Two electrons in a hard sphere of radius 0.5

In atomic units two electrons have H = −½∇₁² − ½∇₂² + 1/r₁₂, in the continuum ball r < 0.5, with ψ = 0 at its wall. Enclose E, the second ¹S level.

Bounds are rounded outwards (lower ones, floors and orbital energies down, and upper ones and Ritz values up). Gaps and differences come from the printed numbers.

Inside the ball 1/r₁₂ ≥ 1, which leaves independent electrons. Their orbitals, bounded by local energies and named as in hydrogen, put floors under the first levels. The last column is an estimate from above, from the largest basis below.
level | orbitals | their energies | floor | Ritz value
1 | 1s 1s | 19.73, 19.73 | 40.46 | 42.99
2 | 2p 2p | 40.38, 40.38 | 81.76 | 84.50
3 | 1s 2s | 19.73, 78.95 | 99.68 | 102.76
4 | 3d 3d | 66.43, 66.43 | 133.86 | 136.57
5 | 2s 2s | 78.95, 78.95 | 158.90 | 161.65
Given a floor ρ under level 3, Temple's inequality is E ≥ ⟨H⟩ − variance/(ρ − ⟨H⟩) for ⟨H⟩ < ρ. Lehmann's method optimizes it, and can use any later floor that exceeds the previous level's Ritz value, as at levels 3, 4 and 5.

Let x₁, x₂ and x₁₂ be the distances in units of the radius. Trial functions are (1 − x₁)(1 − x₂) times a polynomial Q in them.

All Q up to a given degree, with gaps relative to ⟨1/r₁₂⟩ ≈ 3.68:
degree | functions | level whose floor is used | Lehmann lower | Ritz upper | relative gap | seconds, given the integrals
1 | 3 | 3 | 41 | 93.4 | 14 | 0.01
2 | 7 | 4 | 42 | 86.4 | 12 | 0.01
3 | 13 | 4 | 83.76 | 84.65 | 0.24 | 0.02
4 | 22 | 5 | 84.419 | 84.506 | 0.024 | 0.02
5 | 34 | 5 | 84.4876 | 84.49390 | 0.0017 | 0.02
7 | 70 | 5 | 84.493128 | 84.4931590 | 8.4e-6 | 0.02
9 | 125 | 5 | 84.49315648 | 84.49315736 | 2.4e-7 | 0.03
11 | 203 | 5 | 84.49315716 | 84.49315734 | 4.9e-8 | 0.07
The first of these printed bounds to beat the floor 81.76 is at degree 3.

At degree 5, keeping only some powers of x₁₂, with the best Ritz value standing for E:
powers | functions | Lehmann | Ritz | E − Lehmann | Ritz − E
0 only | 12 | no bound | 102.80 | – | 18
0, 2, 4 | 20 | 84.40 | 84.515 | 0.093 | 0.022
0, 1 | 21 | 72 | 87.8 | 12 | 3.3

The best function's kinetic energy is 80.81 (uncertified). As the radius varies:
radius | lower | upper
0.3 | 230.5893 | 230.5894
0.4 | 130.8663 | 130.8664
0.5 | 84.4931 | 84.4932
0.6 | 59.1863 | 59.1864